Particular solutions in a notched hexagon

The vertices are A(0, 0), B(5, 0), C(7, 2), D(5, 4), E(7, 5) and F(0, 6), anticlockwise. Enclose the lowest eigenvalues of the continuum −∇² with hard walls.

Bounds are rounded outwards (lower ones down, upper ones up), and the relative error ε is rounded up.

In polar coordinates about a corner, with θ = 0 on the next side and continuous across the polygon, write [ν] = J_ν(0.786r) sin νθ. If ν is a multiple of 180°/angle, this vanishes on both adjacent sides. The sum u of the terms below solves −∇²u = 0.786²u exactly, and is fitted to be small on the walls. Every fit starts from an accurate finite-element estimate of the level.

corner | angle | terms | r, θ at (3, 2.5) | value there
A | 90° | 2.57[2] − 0.43[4] | 3.905, 39.8° | 1.208
B | 135° | 1.21[4/3] − 0.21[8/3] | 3.202, 83.7° | 0.638
C | 90° | −2.12[2] | 4.031, 37.9° | −0.996
D | 288.43° | 0.8[0.624] − 0.96[1.248] − 0.27[1.872] + 1.38[2.496] − 0.39[3.120] + 2.48[3.744] | 2.500, 190.3° | 1.129
E | 34.70° | 0.92[5.188] | 4.717, 40.1° | −0.036
F | 81.87° | −2.06[2.199] | 4.610, 40.6° | −0.945

side | u at its midpoint, corner by corner | proved bound on its size along the side
AB | −0.5603 + 0.9429 − 0.2319 − 0.1463 = 0.0044 | 0.020
BC | 0.0029 − 0.4591 + 0.0425 + 0.4138 = 0.0001 | 0.012
CD | −0.2591 + 0.3167 + 0.0005 − 0.0508 = 0.0073 | 0.012
DE | −0.6306 + 0.1151 + 0.5804 − 0.0814 = −0.0165 | 0.018
EF | 0.140 − 0.118 − 0.008 = 0.014 | 0.026
FA | −0.0090 + 0.2734 − 0.4901 + 0.2415 = 0.0158 | 0.017

On the disc of radius 2.5 about (3, 2.5), the angular mean of u is 0.998 J₀(0.786r), whose square integrates to 0.998²π×2.5²(J₀² + J₁²), with J₀ = 0.244 and J₁ = 0.579 at the rim. So ‖u‖ ≥ 2.77. Then ε = (wall maximum)√area/‖u‖ ≤ 0.026√33.5/2.77 ≤ 0.055, and Moler–Payne puts a level between 0.786²/(1 ± ε), in [0.585, 0.654]. It is λ₁, since finite elements prove λ₂ ≥ 1.41. Longer sums, with the wavenumber refitted, give:

terms | relative error ε | lower | upper | time
16 | 0.028 | 0.604 | 0.640 | 0.2 s
24 | 0.013 | 0.614 | 0.631 | 0.2 s
32 | 0.0023 | 0.6206 | 0.6236 | 0.2 s
40 | 0.00076 | 0.62159 | 0.62255 | 0.3 s
48 | 0.00034 | 0.62185 | 0.62229 | 0.3 s

With one corner left out and all 32 terms placed at the others, ε is 0.48 without D (ν = 0.624), 0.020 without B (ν = 4/3), 0.0028 without F (ν = 2.199), 0.0023 without A (ν = 2), 0.0023 without C (ν = 2) and 0.0023 without E (ν = 5.188).

Higher levels are enclosed in the same way, and numbered by finite-element bounds on their neighbours.

level | the one before ≤ | the next ≥ | ε, 48 terms | enclosure
2 | 0.623 | 1.62 | 0.00045 | 1.4308 to 1.4322
3 | 1.44 | 2.39 | 0.0012 | 1.6449 to 1.6490
4 | 1.65 | 2.87 | 0.0011 | 2.4312 to 2.4367